Raising a lower bound with many small moment matrices: one B=N bond of iminoborane with its N–B–H3 angle at 180°

Iminoborane (BH₂N, SMILES B=N), with its N–B–H3 angle set to 180°. Bond lengths in Å: B–N 1.24. We keep 4 electrons in 4 localized RHF/6-31G orbitals, and freeze the other 10. Filled in the mean field: 1 = σ(B–N), 2 = π(B–N). Empty: 3 = π*(B–N), 4 = σ*(B–N).

Let a_p and b_p remove an up and a down electron from orbital p, and E_pq = a_p†a_q + b_p†b_q. Then H = Σ h_pq E_pq + ½ Σ (pq|rs) (E_pq E_rs − δ_qr E_ps) is defined by these rounded integrals, with h_pq = h_qp and (pq|rs) = (qp|rs) = (rs|pq). Any others are set to zero. That can drop small repulsion integrals, apart from their mean field, which we add to h. With that and the rounding, this H is only a model of the active space. Energies are in millihartree.
h11 = −2865, h22 = −2021, h33 = −1457, h44 = −1232, h14 = 293, h23 = 253
(11|11) = 783, (11|22) = 574, (11|33) = 491, (11|44) = 665, (22|22) = 537, (22|33) = 446, (22|44) = 513, (33|33) = 464, (33|44) = 478, (44|44) = 612
(12|12) = 85, (13|13) = 26, (14|14) = 134, (23|23) = 117, (24|24) = 32, (34|34) = 45
(11|14) = −122, (11|23) = −82, (22|14) = −90, (22|23) = −103, (33|14) = −18, (33|23) = −5, (44|14) = −84, (44|23) = −47
(12|13) = −14, (12|24) = −10, (12|34) = 52, (13|24) = 26, (13|34) = 3, (14|23) = 93, (24|34) = 4

E₀ is the lowest energy of this finite-basis H for 4 electrons with total spin 0. ⟨H⟩ is linear in the moments γ_pq = ⟨E_pq⟩ and Γ(pq|rs) = ⟨E_pq E_rs⟩ − δ_qr γ_ps, the spin-free one- and two-electron reduced density matrices (RDMs). As H is real, we can take the state to be real, with γ_pq = γ_qp and Γ(pq|rs) = Γ(rs|pq) = Γ(qp|sr). Minimizing ⟨H⟩ over all values of the moments that meet a chosen set of necessary conditions is a semidefinite program, and gives a lower bound (the variational 2-RDM method, or bootstrap).

Our operators are the excitations E_pq, the triplet excitations M_pq = √6 b_p†a_q, the singlet pairs S_pq = b_q a_p + b_p a_q, the triplet pairs T_pq = √6 a_q a_p, the hole pairs S† and T†, and c_p = √2 a_p and c†. The square roots only clear fractions. Averaging a state over all directions of its spin leaves γ and Γ unchanged, so we always do so, for trial states too. Then γ and Γ determine the averages of our operators' products. Normal ordering gives
⟨E_pq†E_rs⟩ = δ_pr γ_qs + Γ(qp|rs)
⟨M_pq†M_rs⟩ = 3δ_pr γ_qs − Γ(qp|rs) − 2Γ(qs|rp)
⟨S_pq†S_rs⟩ = Γ(pr|qs) + Γ(ps|qr)
⟨T_pq†T_rs⟩ = Γ(pr|qs) − Γ(ps|qr)
For holes, add 2δ_pq w_rs + 2δ_rs w_pq − δ_ps w_rq − δ_rq w_ps to each Γ(pq|rs), where w = δ − γ.

The N-representability conditions that we impose are:
- Sum rules, two for the number of electrons and one for the total spin: R = Σ γ_pp − 4, R_pq = Σ_r Γ(pq|rr) − 3γ_pq and V_pq = Σ_r Γ(pr|rq) are zero.
- Box bounds: 0 ≤ γ_pp ≤ 2, 0 ≤ Γ(pp|qq) ≤ 4, and any other γ is within ±1 and Γ within ±2.
- ⟨A†A⟩ ≥ 0 for each single operator A above.
- The square O†O has ⟨O†O⟩ ≥ 0 for every real combination O of the operators in a chosen basis, so that their moment matrix ⟨A†B⟩ is positive semidefinite. It has a block for each type of operator, and the constant 1 counts as type E. Complete blocks give the P (S, T), Q (S†, T†) and G (E, M) conditions.

This H is small enough to diagonalize, so we do that first. To make a trial state, we take the main kets of the exact lowest state, and optimize and round their amplitudes. This trial state, which we don't normalize, gives an upper bound. In its kets, pq creates the singlet pair a_p†b_q† + a_q†b_p†, and pp creates a_p†b_p†.
ψ = 200|11 22⟩ − 27|11 33⟩ − 9|22 44⟩ + 7|11 23⟩ − 5|14 23⟩ + 4|12 34⟩ − 3|11 44⟩ + 2|14 33⟩ + 2|33 44⟩
Its energy is U ≈ −6360.435, and its correlation energy, counted from its first ket, is 34. The orbitals hold 1.99, 1.96, 0.04 and 0.01 electrons. By the gap we mean U minus the lower bound, and by a gain or loss a rise or fall of the lower bound. We also solve with complete blocks beforehand, and use that bound and E₀ to judge our progress and decide when to stop.

We start with these operators in the basis:
Complete blocks: S†, T†
The bound is then −6498.6.

Small matrices are cheaper than large ones, so instead of enlarging that basis we now choose small sets of operators of one type, and require each set's own moment matrix to be positive semidefinite. Sets may overlap. A step can start a new set, extend one, or merge two, and its cost is the number of new entries below the diagonal. At each step we look for moves that would rule out the current minimizer, and shortlist them by cheap estimates that use ψ. We try each candidate by solving again, and keep the one that gains most for its cost. Those that we show or work through are picked afterwards: the best of each sort of move, and a random sample of the others. Choices are made before rounding, and ties or very near ties are broken arbitrarily. Gains, losses and computed bounds follow from the rounded gaps, so a very small gain or loss shows as zero. Moments, matrix entries, weights and other diagnostics are each rounded from unrounded values, so they can disagree in the last digits, or show as zero when small. Numbers are computed in floating point unless they are called proved. Proved bounds are rounded outwards, and the windows between them come from the printed numbers, as do percentages. By the minimizer we mean the optimal moments, taken near their analytic centre if they aren't unique.

Steps 1 to 3, showing only what we keep:
step | gap | choice | cost | gain
1 | 138.2 | start {M34, M43} | 1 | 69.8
2 | 68.4 | start {E14, E32} | 1 | 20.2
3 | 48.2 | start {S23, S33} | 1 | 14.0

The dual solution is a certificate: it writes ⟨H⟩ as the bound plus nonnegative terms, such as weighted squares. A term's slack is its value in ψ, so the slacks add up to the gap and show where the bound, or ψ, falls short. In a tight certificate, an operator's square can therefore have a large weight only if the operator nearly annihilates ψ. A certificate's split into squares isn't unique, so squares that we quote in different places can come from different splits.

Step 4. The gap is 34.2. We try 19 candidates, and show 7.
Terms with most slack, taking at most one from each block: the square of S11† − 0.51 S14† + 0.31 S22† + 0.16 S44† + … with weight 165 has 9; the square of E14 + 0.15 E32 with weight 402 has 7.
The off-diagonal moments that lower the minimizer's energy most, relative to ψ, are Γ(14|23) = −0.29 (−0.14 in ψ; coefficient 186 in ⟨H⟩, counting every term with this moment), γ14 = −0.041 (−0.007 in ψ; coefficient 586 in ⟨H⟩), Γ(14|44) = 0.12 (0.00 in ψ; coefficient −168 in ⟨H⟩) and Γ(14|14) = −0.20 (−0.09 in ψ; coefficient 134 in ⟨H⟩).
The minimizer has Γ(14|44) = 0.12 (0.00 in ψ; coefficient −168 in ⟨H⟩), γ44 = 0.03, Γ(11|44) = 0.01, Γ(14|41) = 0.01 and Γ(44|44) = 0.03. For O = M44 + 0.9 M14,
⟨O†O⟩ = [3γ44 − 3Γ(44|44)] + 0.81[3γ44 − 2Γ(11|44) − Γ(14|41)] − 5.4Γ(14|44) = 0.00 + 0.05 − 0.65 = −0.60, against 0.029 in ψ.
candidate | a violated O | ⟨O†O⟩ | in ψ | cost | gain
add E33 to {E14, E32} | E14 + 0.7 E33 | −0.088 | 0.040 | 2 | 9.3
add E44 to {E14, E32} | E14 − 0.9 E44 | −0.11 | 0.026 | 2 | 7.7
add M13 to {M34, M43} | M13 − 0.8 M43 | −0.39 | 0.062 | 2 | 6.1
start {M13, M43} | M13 − 0.8 M43 | −0.39 | 0.062 | 1 | 5.9
start {M14, M44} | M44 + 0.9 M14 | −0.60 | 0.029 | 1 | 7.0
start {M24, M43} | M24 − 0.9 M43 | −0.42 | 0.10 | 1 | 1.1
start {S23, S44} | S23 + 0.9 S44 | −0.35 | 0.018 | 1 | 1.6
We start {M14, M44}.

Step 5. The gap is 27.17. We try 23 candidates, and show 7.
The minimizer has Γ(14|14) = −0.23 (−0.09 in ψ; coefficient 134 in ⟨H⟩), Γ(14|23) = −0.25 (−0.14 in ψ; coefficient 186 in ⟨H⟩), γ11 = 1.97, γ22 = 1.93, γ44 = 0.028, Γ(14|32) = −0.04, Γ(14|41) = 0.004 and Γ(23|32) = 0.01. For O = E14 + 0.1 E32 + 0.1 E41,
⟨O†O⟩ = [γ44 + Γ(14|41)] + 0.01[γ22 + Γ(23|32)] + 0.01[γ11 + Γ(14|41)] + 0.2Γ(14|23) + 0.2Γ(14|14) + 0.02Γ(14|32) = 0.032 + 0.019 + 0.020 − 0.050 − 0.046 − 0.001 = −0.026, against 0.0089 in ψ.
candidate | a violated O | ⟨O†O⟩ | in ψ | cost | gain
add E41 to {E14, E32} | E14 + 0.1 E32 + 0.1 E41 | −0.026 | 0.0089 | 2 | 8.50
add S22 to {S23, S33} | S33 + 0.2 S22 | −0.017 | 0.017 | 2 | 0.53
start {E13, E34} | E13 + E34 | −0.15 | 0.014 | 1 | 0.20
start {E21, E24} | E24 + 0.6 E21 | −0.012 | 0.014 | 1 | 0.85
start {M13, M34} | M34 − 0.9 M13 | −0.44 | 0.029 | 1 | 0.23
start {S14, S22, S33} | S33 + 0.9 S14 + 0.2 S22 | −0.33 | 0.027 | 3 | 0.65
start {S14, S33} | S14 + 0.8 S33 | −0.21 | 0.057 | 1 | 0.20
We add E41 to {E14, E32}.

Step 6. The gap is 18.67. We try 19 candidates, and show 6.
Slack in each block or other part of the certificate, leaving out any that rounds to zero: single operators 1.4, E 3.5, M 1.3, S 0.5, S† 6.8, T† 5.2.
Terms with most slack: the square of T13† − 0.89 T12† − 0.76 T24† + … with weight 30 has 4.6; the square of S22† + 0.67 S11† + 0.64 S23† + 0.24 S33† + … with weight 74 has 3.7; the square of E14 + 0.12 E32 + 0.07 E41 with weight 521 has 3.5.
The minimizer has Γ(24|34) = −0.066 (0.00 in ψ; coefficient 8 in ⟨H⟩), Γ(22|33) = 0.00, Γ(23|32) = 0.00 and Γ(44|44) = 0.01. For O = S23 + 0.9 S44,
⟨O†O⟩ = [Γ(22|33) + Γ(23|32)] + 1.62Γ(44|44) + 3.6Γ(24|34) = 0.00 + 0.02 − 0.24 = −0.22, against 0.018 in ψ.
candidate | a violated O | ⟨O†O⟩ | in ψ | cost | gain
add E23 to {E14, E32, E41} | E14 + E23 + 0.3 E32 | −0.13 | 0.050 | 3 | 7.74
add M13 to {M34, M43} | M13 − M34 | −0.91 | 0.031 | 2 | 0.59
add M22 to {M14, M44} | M22 − 0.6 M14 | −0.023 | 0.035 | 2 | 1.43
add S44 to {S23, S33} | S23 + 0.9 S44 | −0.22 | 0.018 | 2 | 0.65
start {E14, E23, E32} | E14 + E23 + 0.3 E32 | −0.13 | 0.050 | 3 | 3.41
start {S14, S33} | S14 + 0.9 S33 | −0.46 | 0.070 | 1 | 0.50
We add E23 to {E14, E32, E41}.

Step 7. The gap is 10.93. We try 21 candidates, and show 7.
The minimizer has Γ(12|24) = −0.04 (0.00 in ψ; coefficient −20 in ⟨H⟩) and Γ(14|44) = 0.009 (0.000 in ψ; coefficient −168 in ⟨H⟩). For A = M44, B = M22 and C = M14,
⟨A†A⟩ = 3γ44 − 3Γ(44|44) = 0.023
⟨A†B⟩ = −Γ(22|44) − 2Γ(24|42) = 0.017, ⟨B†B⟩ = 3γ22 − 3Γ(22|22) = 0.012
⟨A†C⟩ = −3Γ(14|44) = −0.027, ⟨B†C⟩ = −2Γ(12|24) − Γ(14|22) = 0.009, ⟨C†C⟩ = 3γ44 − 2Γ(11|44) − Γ(14|41) = 0.032
So O = A − 0.9B + 0.8C has ⟨O†O⟩ = −0.034, against 0.042 in ψ.
candidate | a violated O | ⟨O†O⟩ | in ψ | cost | gain
add E33 to {E14, E23, E32, E41} | E14 + 0.4 E33 + 0.1 E32 + 0.1 E41 | −0.014 | 0.017 | 4 | 3.50
add M13 to {M34, M43} | M13 − M34 | −0.60 | 0.031 | 2 | 0.46
add M11 to {M14, M44} | M44 + 0.9 M11 + 0.8 M14 | −0.037 | 0.018 | 2 | 0.87
add M22 to {M14, M44} | M44 − 0.9 M22 + 0.8 M14 | −0.034 | 0.042 | 2 | 0.63
start {E13, E34} | E13 + 0.9 E34 | −0.18 | 0.011 | 1 | 0.41
start {E21, E24} | E24 + 0.3 E21 | −0.0064 | 0.0034 | 1 | 1.09
start {E24, E34} | E24 − 0.4 E34 | −0.0042 | 0.0019 | 1 | 0.28
We start {E21, E24}.

Step 8. The gap is 9.84. We try 19 candidates, and show 6.
Slack by part: single operators 0.4, E 2.0, M 1.3, S 0.3, S† 4.9, T† 0.9.
Terms with most slack: the square of S23† + 0.69 S22† + 0.63 S11† + 0.27 S14† + … with weight 67 has 2.7; the square of E14 + 0.24 E23 + 0.12 E32 + 0.08 E41 with weight 475 has 1.3; the square of M34 − 0.37 M43 with weight 17 has 0.7.
candidate | a violated O | ⟨O†O⟩ | in ψ | cost | gain
add E33 to {E14, E23, E32, E41} | E14 + 0.3 E33 + 0.1 E32 + 0.07 E41 | −0.014 | 0.0078 | 4 | 2.42
add E12 to {E21, E24} | E24 − 0.8 E12 | −0.013 | 0.0086 | 2 | 0.52
add S44 to {S23, S33} | S23 + S44 | −0.20 | 0.019 | 2 | 0.46
start {E12, E43} | E12 + 0.6 E43 | −0.0070 | 0.0015 | 1 | 0.33
start {M24, M43} | M24 − 0.7 M43 | −0.15 | 0.068 | 1 | 0.19
start {S13, S34} | S34 + 0.7 S13 | −0.022 | 0.018 | 1 | 0.65
We start {S13, S34}.

Step 9. The gap is 9.19. We try 20 candidates, and show 5.
The minimizer has Γ(12|42) = 0.017 (0.000 in ψ; coefficient −20 in ⟨H⟩), γ22 = 1.942 (1.955 in ψ), γ44 = 0.014, Γ(11|22) = 3.869, Γ(12|21) = −1.929, Γ(22|44) = 0.017 and Γ(24|42) = −0.010. For O = M12 + M24,
⟨O†O⟩ = [3γ22 − 2Γ(11|22) − Γ(12|21)] + [3γ44 − 2Γ(22|44) − Γ(24|42)] − 6Γ(12|42) = 0.017 + 0.018 − 0.102 = −0.067, against 0.030 in ψ.
candidate | a violated O | ⟨O†O⟩ | in ψ | cost | gain
add E33 to {E14, E23, E32, E41} | E14 + 0.3 E33 + 0.1 E32 + 0.06 E41 | −0.0086 | 0.0070 | 4 | 1.82
start {E12, E13} | E13 + 0.4 E12 | −0.0026 | 0.0014 | 1 | 0.05
start {E13, E34} | E13 + 0.9 E34 | −0.19 | 0.011 | 1 | 0.27
start {M12, M24} | M12 + M24 | −0.067 | 0.030 | 1 | 0.17
start {S23, S44} | S23 + S44 | −0.26 | 0.019 | 1 | 0.46
We start {S23, S44}.

Step 10. The gap is 8.73. We try 19 candidates, and show 6.
The minimizer has Γ(14|33) = −0.033 (−0.010 in ψ; coefficient −36 in ⟨H⟩) and Γ(14|32) = 0.032 (0.024 in ψ; coefficient 186 in ⟨H⟩). For A = E14, B = E23 and C = E33,
⟨A†A⟩ = γ44 + Γ(14|41) = 0.0195
⟨A†B⟩ = Γ(14|32) = 0.0322, ⟨B†B⟩ = γ33 + Γ(23|32) = 0.060
⟨A†C⟩ = Γ(14|33) = −0.033, ⟨B†C⟩ = Γ(23|33) = −0.013, ⟨C†C⟩ = γ33 + Γ(33|33) = 0.11
So O = A − 0.5B + 0.2C has ⟨O†O⟩ = −0.0039, against 0.0036 in ψ.
candidate | a violated O | ⟨O†O⟩ | in ψ | cost | gain
merge {S23, S33} and {S23, S44} | S23 + 0.9 S44 + 0.4 S33 | −0.019 | 0.018 | 1 | 0.08
add E33 to {E14, E23, E32, E41} | E14 + 0.3 E33 + 0.07 E32 + 0.06 E41 | −0.0089 | 0.0043 | 4 | 1.58
add E42 to {E21, E24} | E24 + 0.2 E21 + 0.04 E42 | −0.0035 | 0.0024 | 2 | 0.51
add S11 to {S23, S44} | S44 + 0.06 S11 | −0.0081 | 0.0018 | 2 | 0.12
start {E12, E43} | E12 + 0.5 E43 | −0.0047 | 0.0010 | 1 | 0.18
start {E13, E34} | E13 + 0.9 E34 | −0.17 | 0.011 | 1 | 0.17
We add E33 to {E14, E23, E32, E41}.

Step 11. The gap is 7.15. We try 23 candidates, and show 6.
Slack by part: single operators 0.6, E 0.8, M 0.8, S 0.3, S† 3.7, T† 1.0.
The minimizer has Γ(12|42) = 0.016 (0.000 in ψ; coefficient −20 in ⟨H⟩), γ22 = 1.951, γ44 = 0.013, Γ(11|22) = 3.887, Γ(12|21) = −1.939, Γ(22|44) = 0.013 and Γ(24|42) = −0.013. For O = M12 + 0.9 M24,
⟨O†O⟩ = [3γ22 − 2Γ(11|22) − Γ(12|21)] + 0.81[3γ44 − 2Γ(22|44) − Γ(24|42)] − 5.4Γ(12|42) = 0.018 + 0.021 − 0.086 = −0.047, against 0.027 in ψ.
candidate | a violated O | ⟨O†O⟩ | in ψ | cost | gain
merge {S23, S33} and {S23, S44} | S23 + 0.8 S44 + 0.5 S33 | −0.034 | 0.020 | 1 | 0.14
add E42 to {E21, E24} | E24 + 0.04 E42 | −0.0038 | 0.0017 | 2 | 0.56
add E11 to {E14, E23, E32, E33, E41} | E23 + 0.15 E32 + 0.07 E41 − 0.04 E11 | −0.0071 | 0.0024 | 5 | 0.92
start {E12, E43} | E12 + 0.6 E43 | −0.0065 | 0.0015 | 1 | 0.55
start {E21, E34} | E34 + 0.5 E21 | −0.0081 | 0.0015 | 1 | 0.51
start {M12, M24} | M12 + 0.9 M24 | −0.047 | 0.027 | 1 | 0.09
We start {E12, E43}.

Step 12. The gap is 6.60. We try 22 candidates, and show 8.
The minimizer has Γ(13|43) = −0.10 (0.00 in ψ; coefficient 6 in ⟨H⟩), γ33 = 0.05, γ44 = 0.01, Γ(13|31) = −0.05 and Γ(34|43) = 0.00. For O = E13 + E34,
⟨O†O⟩ = [γ33 + Γ(13|31)] + [γ44 + Γ(34|43)] + 2Γ(13|43) = 0.000 + 0.010 − 0.200 = −0.190, against 0.014 in ψ.
candidate | a violated O | ⟨O†O⟩ | in ψ | cost | gain
merge {S23, S33} and {S23, S44} | S23 + 0.8 S44 + 0.5 S33 | −0.031 | 0.020 | 1 | 0.13
add E42 to {E21, E24} | E24 + 0.04 E42 | −0.0037 | 0.0017 | 2 | 0.46
add E21 to {E12, E43} | E12 + 0.5 E43 − 0.2 E21 | −0.0029 | 0.0027 | 2 | 0.33
add M13 to {M34, M43} | M13 − M34 | −0.52 | 0.031 | 2 | 0.21
start {E13, E34} | E13 + E34 | −0.19 | 0.014 | 1 | 0.21
start {E24, E42} | E24 + 0.04 E42 | −0.0037 | 0.0017 | 1 | 0.45
start {M32, M33} | M33 − 0.04 M32 | −0.010 | 0.018 | 1 | 0.06
start {S12, S34} | S34 + 0.1 S12 | −0.0076 | 0.0028 | 1 | 0.07
We start {E24, E42}.

Step 13. The gap is 6.15. We try 21 candidates, and show 7.
The minimizer has Γ(34|43) = −0.006 (0.002 in ψ; coefficient 45 in ⟨H⟩), Γ(13|24) = −0.019 (0.009 in ψ; coefficient 52 in ⟨H⟩), Γ(11|22) = 3.89, Γ(12|21) = −1.94, Γ(14|23) = −0.145 and Γ(33|44) = 0.010. For O = S34 + 0.1 S12,
⟨O†O⟩ = [Γ(33|44) + Γ(34|43)] + 0.01[Γ(11|22) + Γ(12|21)] + 0.2[Γ(13|24) + Γ(14|23)] = 0.0040 + 0.0195 − 0.0328 = −0.0093, against 0.0028 in ψ.
candidate | a violated O | ⟨O†O⟩ | in ψ | cost | gain
merge {S23, S33} and {S23, S44} | S23 + 0.8 S44 + 0.5 S33 | −0.033 | 0.020 | 1 | 0.11
add the constant to {E14, E23, E32, E33, E41} | E23 + 0.15 E32 + 0.07 E41 − 0.1 | −0.0074 | 0.0036 | 5 | 1.05
add E11 to {E14, E23, E32, E33, E41} | E23 + 0.15 E32 + 0.07 E41 − 0.05 E11 | −0.0081 | 0.0033 | 5 | 1.09
start {E13, E34} | E13 + E34 | −0.17 | 0.014 | 1 | 0.16
start {M13, M34} | M13 − M34 | −0.49 | 0.031 | 1 | 0.15
start {M22, M33} | M33 + 0.6 M22 | −0.0081 | 0.010 | 1 | 0.07
start {S12, S34} | S34 + 0.1 S12 | −0.0093 | 0.0028 | 1 | 0.11
We add E11 to {E14, E23, E32, E33, E41}.

Step 14. The gap is 5.06. We try 18 candidates, and show 6.
Off the diagonal, the energy is lowered most by Γ(14|14) = −0.110 (−0.090 in ψ; coefficient 134 in ⟨H⟩), γ14 = −0.012 (−0.007 in ψ; coefficient 586 in ⟨H⟩), γ23 = 0.052 (0.057 in ψ; coefficient 506 in ⟨H⟩) and Γ(13|24) = −0.04 (0.01 in ψ; coefficient 52 in ⟨H⟩).
candidate | a violated O | ⟨O†O⟩ | in ψ | cost | gain
merge {S23, S33} and {S23, S44} | S23 + 0.8 S44 + 0.5 S33 | −0.032 | 0.020 | 1 | 0.15
add E34 to {E12, E43} | E34 + 0.9 E12 + 0.8 E43 | −0.018 | 0.022 | 2 | 0.28
add S33 to {S23, S44} | S23 + 0.8 S44 + 0.5 S33 | −0.032 | 0.020 | 2 | 0.15
start {E13, E34} | E13 + E34 | −0.11 | 0.014 | 1 | 0.14
start {E21, E34} | E34 + 0.4 E21 | −0.0040 | 0.0019 | 1 | 0.15
start {M22, M33} | M33 + 0.5 M22 | −0.0069 | 0.011 | 1 | 0.04
We start {E21, E34}.

Step 15. The gap is 4.91. We try 18 candidates, and show 5.
Slack by part: single operators 0.47, E 0.76, M 0.86, S 0.09, S† 2.43, T† 0.30.
The minimizer has Γ(13|43) = −0.064 (0.00 in ψ; coefficient 6 in ⟨H⟩), γ33 = 0.05, γ44 = 0.01, Γ(13|31) = −0.05 and Γ(34|43) = 0.00. For O = E13 + 0.9 E34,
⟨O†O⟩ = [γ33 + Γ(13|31)] + 0.81[γ44 + Γ(34|43)] + 1.8Γ(13|43) = 0.000 + 0.008 − 0.115 = −0.107, against 0.011 in ψ.
candidate | a violated O | ⟨O†O⟩ | in ψ | cost | gain
merge {S23, S33} and {S23, S44} | S23 + 0.8 S44 + 0.5 S33 | −0.022 | 0.020 | 1 | 0.10
add E12 to {E24, E42} | E24 − 0.5 E12 + 0.04 E42 | −0.0054 | 0.0045 | 2 | 0.12
add M21 to {M34, M43} | M34 − 0.3 M43 + 0.2 M21 | −0.0068 | 0.028 | 2 | 0.20
add S44 to {S23, S33} | S23 + 0.8 S44 + 0.5 S33 | −0.022 | 0.020 | 2 | 0.10
start {E13, E34} | E13 + 0.9 E34 | −0.11 | 0.011 | 1 | 0.14
We start {E13, E34}.

Step 16. The gap is 4.77. We try 19 candidates, and show 7.
Terms with most slack: the square of M34 − 0.27 M43 with weight 26 has 0.8; the square of S13† − 0.16 S12† − 0.06 S24† + … with weight 196 has 0.8.
candidate | a violated O | ⟨O†O⟩ | in ψ | cost | gain
merge {E24, E42} and {E13, E34} | E24 + 0.9 E13 + 0.05 E42 − 0.04 E34 | −0.0062 | 0.0036 | 4 | 0.50
add E13 to {E12, E43} | E13 + 0.9 E12 + 0.6 E43 | −0.0082 | 0.0034 | 2 | 0.10
add E24 to {E12, E43} | E12 + 0.9 E24 + 0.6 E43 | −0.0052 | 0.0011 | 2 | 0.10
add M12 to {M34, M43} | M12 − M34 + 0.5 M43 | −0.032 | 0.043 | 2 | 0.52
add M21 to {M34, M43} | M34 − 0.3 M43 + 0.2 M21 | −0.0079 | 0.028 | 2 | 0.25
start {M14, M33, M41} | M14 − 0.8 M33 − 0.05 M41 | −0.024 | 0.012 | 3 | 0.06
start {S22, S33, S44} | S33 + S44 + 0.2 S22 | −0.064 | 0.019 | 3 | 0.63
We add M12 to {M34, M43}.

Step 17. The gap is 4.25. We try 18 candidates, and show 6.
The minimizer has Γ(13|34) = −0.009 (0.003 in ψ; coefficient 6 in ⟨H⟩) and Γ(33|33) = 0.045 (0.036 in ψ). For A = M33 and B = M14,
⟨A†A⟩ = 3γ33 − 3Γ(33|33) = 0.012
⟨A†B⟩ = −2Γ(13|34) − Γ(14|33) = 0.028, ⟨B†B⟩ = 3γ44 − 2Γ(11|44) − Γ(14|41) = 0.024
So O = A − 0.8B has ⟨O†O⟩ = −0.017, against 0.028 in ψ.
candidate | a violated O | ⟨O†O⟩ | in ψ | cost | gain
merge {E21, E24} and {E21, E34} | E34 − 0.8 E24 + 0.5 E21 | −0.0053 | 0.0023 | 1 | 0.06
add E13 to {E12, E43} | E13 + 0.8 E12 + 0.5 E43 | −0.011 | 0.0023 | 2 | 0.11
add E42 to {E12, E43} | E12 + 0.5 E43 − 0.03 E42 | −0.0013 | 0.00068 | 2 | 0.10
add S11 to {S23, S44} | S44 + 0.5 S23 + 0.06 S11 | −0.010 | 0.0033 | 2 | 0.14
start {M14, M33} | M33 − 0.8 M14 | −0.017 | 0.028 | 1 | 0.03
start {S11, S44} | S44 + 0.06 S11 | −0.0043 | 0.0018 | 1 | 0.07
We start {S11, S44}.

Steps 18 to 32, showing only what we keep:
step | gap | choice | cost | gain
18 | 4.18 | add S22 to {S11, S44} | 2 | 0.16
19 | 4.02 | add E31 to {E21, E34} | 2 | 0.17
20 | 3.85 | add E31 to {E24, E42} | 2 | 0.16
21 | 3.69 | merge {S23, S33} and {S23, S44} | 1 | 0.05
22 | 3.64 | merge {S11, S22, S44} and {S23, S33, S44} | 4 | 0.17
23 | 3.47 | add E13 to {E24, E31, E42} | 3 | 0.61
24 | 2.855 | add M21 to {M12, M34, M43} | 3 | 0.167
25 | 2.688 | start {S13, S24} | 1 | 0.022
26 | 2.666 | start {S12, S34} | 1 | 0.029
27 | 2.637 | merge {E13, E34} and {E21, E31, E34} | 2 | 0.043
28 | 2.594 | merge {S13, S34} and {S12, S34} | 1 | 0.020
29 | 2.574 | start {M14, M32, M41} | 3 | 0.187
30 | 2.387 | add M23 to {M14, M32, M41} | 3 | 0.740
31 | 1.647 | merge {E12, E43} and {E13, E21, E31, E34} | 8 | 0.333
32 | 1.314 | merge {E13, E24, E31, E42} and {E12, E13, E21, E31, E34, E43} | 8 | 0.113

We stop here, because the gap meets our target of 1.264. We did try 10 more candidates, which would have gained up to 0.125, but we leave them out. We end with 9 sets and 71 entries, for which the bound is −6361.636 and the gap is 1.201:
set | loss if removed
E21, E24 | 0.000
E11, E14, E23, E32, E33, E41 | 51.0
E12, E13, E21, E24, E31, E34, E42, E43 | 2.77
M14, M44 | 0.000
M12, M21, M34, M43 | 0.000
M14, M23, M32, M41 | 1.143
S11, S22, S23, S33, S44 | 1.696
S13, S24 | 0.000
S12, S13, S34 | 0.000
Merging all the sets of each type would take 163 entries and leave a gap of 1.180.

Completing every block, which gives all of P, Q and G, would leave a gap of 0.869. Adding the T1 and T2 conditions as well, ⟨O†O + OO†⟩ ≥ 0 for every cubic O, would leave 0.291.

For a proof in whole numbers, we take the conditions that we chose, and leave out operators or split blocks wherever that loses little. We then search for whole numbers near their sum-of-squares certificate for 40⟨H⟩, by lattice reduction and simulated annealing, having found nothing good enough for 20⟨H⟩. Each Gram matrix Z below is given by its lower triangle. It is positive semidefinite, since in Gaussian elimination every pivot is positive, and so Σ Z_AB ⟨A†B⟩ ≥ 0.

E14: 25969
E23: 5060 6797
E32: 2473 1261 340
E33: 2505 1177 331 330
E41: 1513 682 196 192 114
E11: −145 −216 −39 −37 −21 7
Pivots: 25969, 5811, 0.03, 6.5, 0.05, 0.02

E24: 7778
E12: 375 5184
E34: −191 −2343 5104
E13: 5623 134 240 4213
E21: −99 −1240 2653 156 1393
E43: 180 2627 −1426 43 −751 1349
E42: 78 −97 44 62 25 −49 3
E31: 11 −42 98 14 51 −26 1 2
Pivots: 7778, 5166, 4045, 120, 5.7, 3.6, 0.02, 0.03

M14: 2874
M23: 1646 1000
M32: −304 −181 33
M41: −169 −98 18 10
Pivots: 2874, 57, 0.01, 0.005

S44: 2835
S33: 1152 489
S22: 197 82 14
S11: 130 53 9 6
Pivots: 2835, 21, 0.13, 0.02

S11†: 4084
S22†: 1461 1641
S23†: −337 −1337 1562
S14†: −716 −400 295 240
S33†: 200 186 −131 −47 22
S44†: 200 84 −32 −39 11 10
Pivots: 4084, 1118, 211, 66, 0.005, 0.01

S12†: 2440
S13†: −1162 569
S24†: −261 128 36
S34†: 163 −78 −17 11
Pivots: 2440, 16, 7.2, 0.06

T14†: 6089
T23†: 4879 4695
Pivots: 6089, 786

Sum rules: −39243 R + 13008 R11 − 6678 R14 + 7512 R22 − 3726 R23 + 6137 R33 + 12972 R44 − 5535 V11 + 114 V14 − 82 V22 + 834 V23 + 1791 V33 − 6455 V44
Subtract the averages of all these from 40⟨H⟩. For example, these coefficients of 40⟨H⟩ split as follows:
γ14: 23440 = −292 (E) + 3698 (S†) + 20034 (sum rules)
γ23: 20240 = 832 (E) + 8230 (S†) + 11178 (sum rules)
Γ(11|23): −6560 = −510 (E) − 2324 (S†) − 3726 (sum rules)
Γ(12|21): 3400 = 6577 (E) + 2440 (S†) − 5617 (sum rules)
Γ(14|14): 5360 = 3026 (E) + 1014 (M) + 520 (S) + 800 (S†)
Γ(14|23): 7440 = 6310 (E) + 804 (M) + 326 (S†)
Γ(14|32): 7440 = 10512 (E) − 3328 (M) + 256 (S†)
Γ(22|23): −8240 = −5348 (S†) − 2892 (sum rules)
Γ(23|23): 4680 = 2522 (E) + 1086 (M) + 328 (S) + 744 (S†)
The remainder is −254420 − 27γ11 + 59Γ(11|44) + 33Γ(44|44), which by the box bounds is at least −254474.
So E₀ ≥ −254474/40. The computed bound was −6361.636, so this shorter proof gives up 0.214.

With the trial state, we have proved −6361.850 ≤ E₀ ≤ −6360.434, a window of 1.416, or 4.2% of ψ's correlation energy. Our earlier diagonalization gave E₀ ≈ −6360.726, so the lower bound is off by 1.124 and the upper by 0.292.